Certified bond orders and charges of a sawtooth ring of 4 triangles in the extended Hubbard model

The eight sites have one orbital each, and the 12 bonds are 1–2–3–4, 1–4, 1–5, 1–6, 2–5, 2–7, 3–7, 3–8, 4–6 and 4–8. The Hamiltonian is H = −t Σ hᵢⱼ + U Σ nᵢ↑nᵢ↓ + V Σ (nᵢ − 1)(nⱼ − 1), where hᵢⱼ = Σσ (c†ᵢσ cⱼσ + h.c.) hops along a bond. Here t = −1, U = 2 and V = 0.5 on the bonds, so energies are in units of |t|.

Consider the lowest state of this finite lattice model with eight electrons and total spin S = Sᶻ = 0, or the equal mixture if there are several. We bound its expectation values of nine local operators X, such as h₁₂, n₁, n₅↑n₅↓ and S₁·S₅. A bond's order is ⟨hᵢⱼ⟩/2.

Bounds are rounded outwards (lower ones down, upper ones up). Ratios and percentages come from the printed numbers.

The one-electron levels are −2, −1.414 (twice), −1.236, 0, 1.414 (twice) and 3.236, so eight free electrons close a shell below a gap of 1.236. Site by site, the frontier orbitals are (0.26, 0.26, 0.26, 0.26, −0.43, −0.43, −0.43, −0.43) at −1.236 and (0, 0, 0, 0, 0.50, −0.50, −0.50, 0.50) at 0. A Lanczos vector of spin 0 over 4900 determinants shows that the lowest singlet has ⟨H⟩ ≤ −9.1880, against −8.8930 for the best determinant found, a correlation energy of 0.2950. So that singlet's ⟨X⟩ lies between the least and greatest values over all moments that obey its ceiling on ⟨H⟩, make ⟨A†B⟩ a positive semidefinite matrix, and have ⟨A†Z⟩ = 0 for Z = Σnᵢ − 8 and the total Sᶻ and S⁺. They are also invariant under spin rotations and the eight permutations of the sites that preserve H. A and B run over 1, cᵢσ, nᵢ, nᵢ↑nᵢ↓, cᵢ↑cᵢ↓ and the spins Sᵢ and the families below, together with adjoints, spin-rotated images and i ↔ j.

level | added | moments | ⟨H⟩ ≥ | room under the ceiling | room/correlation energy | seconds for all X
1 | nᵢ↓cᵢ↑ on the 8 sites | 56 | −9.9797 | 0.7917 | 268% | 0.7
2 | c†c and cc on all 28 pairs (the D, Q and G conditions); Sᶻᵢcⱼ↑ + S⁻ᵢcⱼ↓ on the 12 bonds | 268 | −9.2693 | 0.0813 | 28% | 6.2
3 | nᵢcⱼ↑ on the 12 bonds; c†ⱼ↓cᵢ↑cᵢ↓ on the 12 bonds; Sᶻᵢcₖ↑ + S⁻ᵢcₖ↓ on the 14 pairs i, k two bonds apart | 669 | −9.2161 | 0.0281 | 9.5% | 34
4 | stationarity conditions, ⟨[H, A†B]⟩ = 0, true of any eigenstate, for A and B of the form cᵢ↑ or nᵢ↓cᵢ↑ | 672 | −9.2159 | 0.0279 | 9.5% | 31

Each end of each interval on ⟨X⟩ has its own verified certificate.

X | free electrons | level 1 | level 2 | level 3 | level 4 | symmetry-averaged trial state
h₁₂ | −0.724 | [−0.96, −0.34] | [−0.807, −0.635] | [−0.778, −0.679] | [−0.748, −0.710] | −0.730
h₁₅ | −1.154 | [−1.21, −0.83] | [−1.159, −1.038] | [−1.142, −1.071] | [−1.123, −1.090] | −1.116
h₁₂ − h₁₅ | 0.430 | [−0.11, 0.84] | [0.24, 0.52] | [0.299, 0.456] | [0.346, 0.406] | 0.386
n₁ | 1.138 | [0.84, 1.33] | [1.019, 1.180] | [1.0543, 1.1484] | [1.0895, 1.1106] | 1.1034
n₅ | 0.862 | [0.67, 1.16] | [0.820, 0.981] | [0.8516, 0.9457] | [0.8894, 0.9105] | 0.8966
n₁↑n₁↓ | 0.324 | [0.08, 0.45] | [0.212, 0.319] | [0.2423, 0.3052] | [0.2639, 0.2848] | 0.2777
n₅↑n₅↓ | 0.186 | [0.01, 0.31] | [0.097, 0.186] | [0.1153, 0.1682] | [0.1336, 0.1499] | 0.1444
S₁·S₂ | −0.049 | [−0.58, 0.58] | [−0.098, −0.019] | [−0.0739, −0.0358] | [−0.0693, −0.0398] | −0.0526
S₁·S₅ | −0.125 | [−0.59, 0.43] | [−0.184, −0.123] | [−0.1654, −0.1323] | [−0.1596, −0.1367] | −0.1467

Level 2 proves that ⟨h₁₂⟩ > ⟨h₁₅⟩. Level 3 proves that the interaction lowers ⟨n₅↑n₅↓⟩ and that the interaction lowers ⟨S₁·S₅⟩. Subtracting level 4's intervals of h₁₂ and h₁₅ would give [0.342, 0.413], 1.18 times as wide as bounding the difference itself. Stationarity narrows the intervals by 23% for S₁·S₂ up to 78% for n₅.

A worse trial state raises the ceiling. At level 3 the interval for h₁₅ then grows like this:

ceiling raised by | room | interval | width/√room
0 | 0.0281 | [−1.142, −1.071] | 0.42
0.03 | 0.0581 | [−1.154, −1.053] | 0.42
0.08 | 0.1081 | [−1.166, −1.029] | 0.42
0.4 | 0.4281 | [−1.198, −0.928] | 0.41

From the first row to the third, the width goes as the room to the power 0.49, near the ½ expected if the least energy at fixed ⟨X⟩ is quadratic in ⟨X⟩.